Electrons at fillings 1/5, 2/5 and 5/7 of the n = 3 Landau level, with Yukawa repulsion

Spin-polarized electrons on the infinite plane are confined to the n = 3 Landau level, with ν particles per flux quantum. Lengths are in magnetic lengths ℓ, and energies in e²/ℓ. The pair potential is v(r) = exp(−0.3r)/r, with transform v̂(k) = 2π/√(k² + 0.09). The level's form factor is F = 1 − (3/2)x + (3/8)x² − (1/48)x³, with x = k². We bound ε, the least interaction energy per particle less the uniform mean field, in this projected model.

Bounds are rounded outwards: lower ones and their terms down, and upper ones (the trial states' energies) up. Gaps and percentages come from the printed numbers.

The guiding centres Rⱼ have a structure factor s = ⟨|Σⱼ exp(ik·Rⱼ)|²⟩/N ≥ 0, averaged over angles and without the mean density's peak. Write x = k² and [f] = ∫s f exp(−x/2) dx. A particle has on average aₘ = 2ν − 2(−1)ᵐ + [Lₘ] ≥ 0 partners of relative angular momentum m, with Laguerre's Lₘ(x). The statistics make aₘ = 0 for even m. Pairs of holes can't be negative in number either, so aₘ ≥ 8 − 4/ν for odd m. With U = (1 − (3/2)x + (3/8)x² − (1/48)x³)² v̂/(4π), ε = ε₀ + [U]/2, where ε₀ = −½∫U exp(−x/2) dx = −0.262248, rounded down. Since s ≥ 0, any W ≤ U has [W] ≤ [U]. A certificate is a W whose moment the constraints bound from below. Interval arithmetic proves each inequality for all x > 0.

Those are the pair constraints. For three-fermion operators O, ⟨O†O + OO†⟩ ≥ 0 gives matrix conditions on the same unknowns. T2 is for a pair with odd m and a hole with angular momentum j about it, up to some m + j. Its diagonal is aₘ/4 + [ψ] ≥ 1, where ψ = 2(i!/(i + l)!) xˡ Lᵢ⁽ˡ⁾(x)² exp(−x/2), i = min(m, j) and l = |m − j|. T1 is for three particles, up to some total angular momentum, and starts with 3a₁ + a₃ ≥ 16 − 16/(3ν).

ν = 1/5.
W = 0.067L₀ + 0.0298L₂ + 0.0075L₃ + 0.0325L₄ + 0.017L₅ + 0.048L₆ + 0.01L₇ = 0.2118 − 0.6551x + 1.3473x²/2 − 1.6175x³/6 + (19/16)x⁴/24 − 0.515x⁵/120 + 0.118x⁶/720 − 0.01x⁷/5040 ≤ U

x | 0.5 | 0.9 | 2 | 4.1 | 7 | 9.9 | 15
U | 0.0758 | 0.0019 | 0.1537 | 0.0194 | 0.5615 | 1.144 | 7.120
W | 0.0219 | 0.0014 | 0.1041 | 0.0193 | 0.4847 | 1.141 | 5.801

So [W] = 0.2856 − 0.4236ν + 0.0075a₃ + 0.017a₅ + 0.01a₇, and ε ≥ −0.26225 + 0.10044 = −0.16181.

ν = 2/5. Use T2 for m = 5 and j = 4, with ψ = (2/5)x(5 − 10x + 5x² − (5/6)x³ + (1/24)x⁴)² exp(−x/2). The optimum with pair constraints alone violates it, with a₅/4 + [ψ] = 0.596.
W = 0.0449L₀ + 0.0276L₂ + 0.0214L₄ + 0.007175L₅ + 0.0403L₆ + 0.005L₇ + 0.0071ψ = 0.146375 − 0.453475x + 0.93725x²/2 − 1.13835x³/6 + 0.836775x⁴/24 − 0.353975x⁵/120 + 0.0753x⁶/720 − 0.005x⁷/5040 + 0.0071ψ ≤ U

x | 0.5 | 0.8 | 2 | 4.7 | 7 | 10.2 | 15
U | 0.0758 | 0.0005 | 0.1537 | 0.0011 | 0.5615 | 1.059 | 7.120
W | 0.0166 | −0.0002 | 0.0682 | 0.0008 | 0.5015 | 1.055 | 7.110

So [W] = 0.25115 − 0.29275ν + 0.0054a₅ + 0.005a₇ + 0.0071(a₅/4 + [ψ] − 1), and ε ≥ −0.26225 + 0.06702 = −0.19523.

ν = 5/7. Use T2 for m = 3 and j = 0, with ψ = (1/3)x³ exp(−x/2). The optimum with pair constraints alone violates it, with a₃/4 + [ψ] = 0.983.
W = 0.0514L₀ + 0.0275L₂ + 0.0012L₃ + 0.0256L₄ + 0.0103L₅ + 0.0436L₆ + 0.0076L₇ + 0.0048ψ = 0.1672 − 0.5273x + 1.1013x²/2 − 1.3446x³/6 + 0.9971x⁴/24 − 0.4315x⁵/120 + 0.0968x⁶/720 − 0.0076x⁷/5040 + 0.0048ψ ≤ U

x | 0.5 | 0.9 | 2 | 4.6 | 7 | 10.5 | 15
U | 0.0758 | 0.0019 | 0.1537 | 0.00001 | 0.5615 | 0.9424 | 7.120
W | 0.0158 | 0.0012 | 0.0852 | −0.0001 | 0.5000 | 0.9385 | 6.252

So [W] ≥ 0.06690 + 0.0103(a₅ − 12/5) + 0.0076(a₇ − 12/5) + 0.0048(a₃/4 + [ψ] − 1), and ε ≥ −0.26225 + 0.03345 = −0.22880.

Upper bounds come from Hartree–Fock states. Uniform occupation gives νε₀, and each density wave adds its direct energy less its exchange. Laughlin's 1/p state has aₘ = 0 for m < p, so its energy is at most the largest that the constraints then allow. One crystal that converged poorly is left out.

State | ν = 1/5 | ν = 2/5 | ν = 5/7
uniform occupation | −0.0524 | −0.1048 | −0.1873
stripes | −0.1227 (period 6.9) | −0.1688 (period 7.1) | −0.2154 (period 7)
triangular Wigner crystal | −0.1160 | −0.1477 | −0.2052 (of holes)
triangular crystal of 2-particle bubbles | −0.1370 | −0.1508 | −0.2161 (of holes)
triangular crystal of 3-particle bubbles | −0.1137 | −0.1674 | −0.2186 (of holes)
Laughlin fluid | 0.0158 (1/5) | – | –
triangular crystal of 4-particle bubbles | – | −0.1700 | −0.2119 (of holes)
triangular crystal of 5-particle bubbles | – | −0.1623 | −0.2011 (of holes)
domains of Laughlin's 1/3 and 2/3 | – | −0.0123 | –

Optimized lower bounds follow, first from the pair constraints up to a given m, and last with one group of them left out.

Constraints | ν = 1/5 | ν = 2/5 | ν = 5/7 | Time
s ≥ 0 alone | −0.2623 | −0.2623 | −0.2623 | –
m ≤ 1 | −0.2623 | −0.2623 | −0.2623 | 0.03 s
m ≤ 3 | −0.2623 | −0.2623 | −0.2623 | 0.04 s
m ≤ 5 | −0.2623 | −0.2623 | −0.2623 | 0.04 s
m ≤ 7 | −0.1617 | −0.1962 | −0.2288 | 0.06 s
m ≤ 11 | −0.1517 | −0.1954 | −0.2272 | 0.09 s
m ≤ 15 | −0.1516 | −0.1953 | −0.2272 | 0.1 s
m ≤ 19 | −0.1515 | −0.1953 | −0.2271 | 0.1 s
pairs and T1 to 15 | −0.1515 | −0.1901 | −0.2271 | 0.2 s
pairs and T2 to 4 | −0.1515 | −0.1953 | −0.2271 | 0.2 s
pairs and T2 to 10 | −0.1512 | −0.1870 | −0.2254 | 0.6 s
pairs and T1 to 15 and T2 to 16 | −0.1507 | −0.1852 | −0.2251 | 1.4 s
m ≤ 19 without the statistics' zeros | −0.1516 | −0.1954 | −0.2272 | –
m ≤ 19 without aₘ ≥ 0 | −0.1788 | −0.1997 | −0.2271 | –
m ≤ 19 without hole pairs | – | – | −0.2325 | –

With gaps relative to the best trial state's gain over uniform occupation:
At ν = 1/5, −0.1507 ≤ ε ≤ −0.1370 (16%); T1 and T2 close 5.5% of the gap that pairs leave.
At ν = 2/5, −0.1852 ≤ ε ≤ −0.1700 (23%); T1 and T2 close 40% of the gap that pairs leave.
At ν = 5/7, −0.2251 ≤ ε ≤ −0.2186 (21%); T1 and T2 close 24% of the gap that pairs leave.

The first amplitudes at the relaxations' optima are uncertified, and 0 means under 0.0005.

m | 1 | 3 | 5 | 7
pseudopotential Vₘ | 0.145 | 0.122 | 0.109 | 0.0814
ν = 1/5: aₘ with pair constraints | 0.66 | 0 | 0 | 0
with T1 and T2 | 0.67 | 0 | 0 | 0
in the best trial state | 1.00 | 0.005 | 0.04 | 0.20
ν = 2/5: aₘ with pair constraints | 2.04 | 0.84 | 0 | 0
with T1 and T2 | 1.77 | 1.00 | 0.54 | 0.31
in the best trial state | 1.82 | 1.04 | 0.90 | 1.04
ν = 5/7: aₘ with pair constraints | 3.03 | 2.40 | 2.40 | 2.40
with T1 and T2 | 2.96 | 2.48 | 2.40 | 2.40
in the best trial state | 3.00 | 2.61 | 2.46 | 2.59